A gap by homotopy, when a simple bound is too crude: 4 electrons in 5 orbitals of the molecule CBC(C)C

The molecule C₄H₁₁B (SMILES CBC(C)C, with its heavy atoms numbered from the left). Bond lengths in Å: C1–B 1.57; B–H9 1.17. We keep 4 electrons in 5 localized RHF/6-31G* orbitals, and freeze the other 36. Filled in the mean field: 1 = σ(C1–B), 2 = σ(B–H9). Empty: 3 = p(B), 4 = σ*(C1–B), 5 = σ*(B–H9).
H = Σ h_pq E_pq + ½ Σ (pq|rs) (E_pq E_rs − δ_qr E_ps), where E_pq = a†_p↑ a_q↑ + a†_p↓ a_q↓. It is defined by these rounded integrals, in millihartree, with h_pq = h_qp and (pq|rs) = (qp|rs) = (rs|pq). Any others are small, and are set to zero.
h11 = −1959, h22 = −1857, h33 = −1387, h44 = −1066, h55 = −1038, h12 = −89, h14 = 85, h15 = −33, h23 = 1, h24 = 44, h25 = −77, h35 = 1, h45 = 73
(11|11) = 670, (11|22) = 331, (11|33) = 412, (11|44) = 586, (11|55) = 367, (22|22) = 642, (22|33) = 411, (22|44) = 359, (22|55) = 599, (33|33) = 487, (33|44) = 424, (33|55) = 430, (44|44) = 563, (44|55) = 392, (55|55) = 607
(12|12) = 8, (13|13) = 25, (14|14) = 129, (15|15) = 16, (23|23) = 34, (24|24) = 19, (25|25) = 140, (34|34) = 33, (35|35) = 31, (45|45) = 23
(11|12) = 5, (11|14) = 42, (11|15) = −10, (11|24) = −31, (11|25) = 68, (11|35) = −1, (11|45) = −7, (22|12) = 9, (22|14) = −68, (22|15) = 26, (22|24) = 8, (22|25) = −50, (22|45) = −15, (33|12) = 10, (33|14) = −75, (33|15) = 3, (33|24) = −6, (33|25) = 77, (33|45) = 4, (44|12) = 4, (44|14) = 24, (44|15) = −8, (44|24) = −21, (44|25) = 72, (44|45) = −1, (55|12) = 6, (55|14) = −76, (55|15) = 17, (55|24) = 8, (55|25) = −44, (55|45) = −7
(12|14) = −9, (12|15) = 9, (12|24) = −9, (12|25) = 8, (12|45) = −10, (13|23) = 15, (13|34) = −27, (13|35) = 14, (14|15) = −5, (14|24) = −5, (14|25) = −22, (14|45) = −7, (15|24) = −9, (15|25) = −6, (15|45) = −17, (23|34) = −16, (23|35) = 29, (24|25) = −9, (24|45) = 15, (25|45) = 10, (34|35) = −15

The aim is a proved window on the lowest singlet level, starting from an operator below H whose levels can be written down. The exact low levels and their states were computed first, by diagonalization. No proof relies on them, but they were used to pose the problem, and help to choose where to start, which bounds to try or keep and when to stop. A ket such as |2ud00⟩ is the normalized, spin-adapted configuration with those occupations n1, n2, …, where u and d are single electrons that raise and lower the running spin by ½ (Condon–Shortley phases, creators in orbital order). Numbers are shown rounded, so 0.00 need not be exactly zero, and bounds are rounded outwards. Any number whose inputs aren't all shown comes from unrounded values, and a list of the lowest or largest may stop within a tie.

Setting up
E₁ ≤ E₂ ≤ … are the levels of H on the 50 singlet configurations of 4 electrons.
Measure energies from ⟨22000|H|22000⟩ = 2h11 + 2h22 + (11|11) + (22|22) + 4(11|22) − 2(12|12) = −2·1959 − 2·1857 + 670 + 642 + 4·331 − 2·8 = −5012. The mean field of |22000⟩, F_pq = h_pq + Σ_r n_r [(pq|rr) − ½(pr|rq)], has F11 = −635, F22 = −561, F33 = 200, F44 = 676, F55 = 738, F12 = −75 and F45 = 43, with the rest at most 1 in size.
The lowest diagonal energies:
  |22000⟩ at 0
  ⟨2ud00|H|2ud00⟩ = F33 − F22 − (22|33) + 2(23|23) = 200 + 561 − 411 + 2·34 = 418 (σ(B–H9) → p(B))
  ⟨u2d00|H|u2d00⟩ = F33 − F11 − (11|33) + 2(13|13) = 200 + 635 − 412 + 2·25 = 473 (σ(C1–B) → p(B))
  |ud200⟩ at 835, |2u0d0⟩ at 916

A trial state for E₁
Let ψ be the normalized lowest state in a trial space of selected configurations, with the mean μ (an upper bound), the residual r = (H − μ)ψ and the variance σ² = |r|². Select |22000⟩. Then μ = 0.0 and σ² = 40900. Adding a configuration f, with residual r and Δ = H_ff − μ, should lower μ by the second-order gain √(Δ²/4 + r²) − Δ/2 ≈ r²/Δ. Each addition cancels its share of σ², but brings new residuals.
Candidates to add:
  |20200⟩: r = 34, Δ = 1075, gain 1.1, share 3%
  |20002⟩ (σ(B–H9)² → σ*(B–H9)²): r = 140, Δ = 1731, gain 11, share 48%
  |ud0ud⟩: r = 31, Δ = 1605, gain 0.60, share 2%
  |02020⟩ (σ(C1–B)² → σ*(C1–B)²): r = 129, Δ = 1769, gain 9.4, share 41%
Add |20002⟩ and |02020⟩, the best two of these for μ. Then μ = −20.49 and σ² = 5010. If the first level is E and the second is at least β > μ, then ⟨(H − E)(H − β)⟩ ≥ 0 gives Temple's bound E ≥ μ − σ²/(β − μ), whose last term is the loss.

Dropping every square
For any occupations ν, put ρ_pp = n_p − ν_p and, for p < q, ρ_pq = E_pq + E_qp. With a and b running over these pairs, H = c + Σ u_a ρ_a + W, where W = ½ Σ (a|b) ρ_a ρ_b and u_pq = h_pq + Σ_r [ν_r (pq|rr) − ½(pr|rq)]. Any part of W with a positive definite matrix is a sum of squares and can be dropped, as in Onsager's argument.
Take ν from |22000⟩, so that u_pq = F_pq + ½ Σ_r (ν_r − 1)(pr|rq):
  u11 = −635 + ½(670 + 8 − 25 − 129 − 16) = −381
  u22 = −561 + ½(8 + 642 − 34 − 19 − 140) = −332.5
  u33 = 200 + ½(25 + 34 − 487 − 33 − 31) = −46
  u44 = 676 + ½(129 + 19 − 33 − 563 − 23) = 440.5
  u55 = 738 + ½(16 + 140 − 31 − 23 − 607) = 485.5
  u14 = 0 + ½(42 − 9 + 27 − 24 + 17) = 26.5
  u25 = 0 + ½(9 − 50 − 29 − 15 + 44) = −20.5
  u12 = −70, u15 = −12, u23 = 1, u24 = 12, u35 = −1, u45 = 47.5
There W has the mean ½ Σ (pq|pq)⟨ρ_pq²⟩ = 25 + 129 + 16 + 34 + 19 + 140 = 363, so c = −363. The matrix (a|b) is positive definite, by an exact check, so W ≥ 0. That leaves the one-electron operator 1064 + Σ u_pq E_pq. Rotating the orbitals to diagonalize u turns its diagonal into −432.4, −282.8, −46.0, 412.0 and 515.7. The lowest fillings in this sector:
  22000, one singlet: 1064 − 2·432.4 − 2·282.8 = −366.4
  21100, one singlet: −366.37 + 282.83 − 46.0 = −129.5
  12100, one singlet: −366.4 + 432.4 − 46.0 = 20.0
  20200, one singlet: −366.4 + 2·282.83 − 2·46.0 = 107.3
  11200, one singlet: −366.4 + 432.4 + 282.8 − 2·46.0 = 256.8
  21010, one singlet: −366.4 + 282.8 + 412.0 = 328.4
So E₁ ≥ −367, E₂ ≥ −130, E₄ ≥ 107 and E₅ ≥ 256. With β = −130, which isn't above μ, there's no bound yet.

Putting the squares back gradually
Call that one-electron operator B. As V = H − B ≥ 0, every level of H(s) = B + sV rises with s. So start from a level of B that is high enough, and raise s, so that the level below rises towards it. A lower bound on that level there holds for all larger s, which leaves one level fewer to follow (Goerisch's and Plum's homotopy).
The eigenvalues θ₁ ≤ θ₂ ≤ … of H in a trial space of selected configurations (Ritz values) bound the levels from above. Their unit vectors φ_k, with the largest coefficient positive, have residuals r_k = (H − θ_k)φ_k outside that space. Lehmann's bound is Temple's for m states at once. If level m + 1 is at least β > θ_m, then levels 1 to m are at least the eigenvalues, in order, of the matrix L_kl = θ_k δ_kl − r_k·r_l/√((β − θ_k)(β − θ_l)). For every s, select the 44 configurations with at most three electrons moved from |22000⟩. Each bound is L's top eigenvalue. At each stage, scan all the remaining s up to 1, in steps of 0.02, and take the one with the highest bound plus 15s, which favours long steps. The rows show that s, up to two others near it and the one nearest the estimate. The homotopy was run from each of B's levels 3 to 8, in each of two trial spaces. The run below was picked, among those of at most four stages that raise s at least twice, for a wide gap at a low cost. A run with more stages reached β = 244 (computed).
At s = 0, θ₄ = 107 belongs to 0.67|ud200⟩ + 0.66|20200⟩ + …, in which ⟨V⟩ = 743. So it should reach β = 256 near s = 149/743 = 0.20. From the scan:
  s = 0.06: θ₄ = 151.5, L44 = 151.55 − 16.2/104 = 151.4, level 4 ≥ 151
  s = 0.14: θ₄ = 209.4, L44 = 209.4 − 146/46.6 = 206.3, level 4 ≥ 206
  s = 0.18: θ₄ = 237.8, L44 = 237.81 − 251.48/18.19 = 223.985, level 4 ≥ 223
  s = 0.2: θ₄ = 251.9, L44 = 251.886 − 311.7/4.114 = 176.1, level 4 ≥ 176
Take s = 0.18, so E₄ ≥ 223.
At s = 0.18, θ₃ = 115 belongs to 0.81|u2d00⟩ + 0.58|2ud00⟩ + …, in which ⟨V⟩ = 517. So it should reach β = 223 near s = 0.18 + 108/517 = 0.39. From the scan:
  s = 0.34: θ₃ = 196.2, L33 = 196.2 − 7.17/26.8 = 195.9, level 3 ≥ 195
  s = 0.38: θ₃ = 216.2, L33 = 216.19 − 13.3/6.81 = 214.2, level 3 ≥ 214
  s = 0.4: θ₃ = 226.1, too far
Take s = 0.38, so E₃ ≥ 214.
At s = 0.38, θ₂ = 47 belongs to 0.81|2ud00⟩ − 0.59|u2d00⟩ + …, in which ⟨V⟩ = 444. So it should reach β = 214 near s = 0.38 + 167/444 = 0.76. From the scan:
  s = 0.7: θ₂ = 183.9, L22 = 183.9 − 237/30.1 = 176.0, level 2 ≥ 176
  s = 0.72: θ₂ = 192.1, L22 = 192.1 − 268/21.9 = 179.9, level 2 ≥ 179
  s = 0.76: θ₂ = 208.5, L22 = 208.527 − 338.66/5.473 = 146.65, level 2 ≥ 146
Take s = 0.72, so E₂ ≥ 179.

Closing the window on E₁
With β = 179, E₁ ≥ −20.49 − 5010/199.5 = −45.7. From here, aim for a window of at most 1 on E₁.

Improving the trial state for E₁
The largest |r| are 31 on |20200⟩, 31 on |ud0ud⟩ and 22 on |02200⟩. Totals above each cut:
  above 30: two configurations, gain 1.5, share 38%
  above 20: five configurations, gain 2.5, share 65%
  above 10: 12 configurations, gain 3.4, share 99%
  above 2: 16 configurations, gain 3.4, share 99.6%
This step's goal is to bring the window on E₁ below 0.92. Of the cuts on |r| that were tried (30, 20 and 10), take the highest that meets the goal. Add all above 10, which takes the trial space from three to 15 configurations. Then μ = −23.49 and σ² = 174. So E₁ ≥ −23.49 − 174/202 = −24.36.

Result
So E₁ lies in [−24.36, −23.49], a window of 0.87. Diagonalization gives E₁ = −23.583 and E₂ = 304 (computed).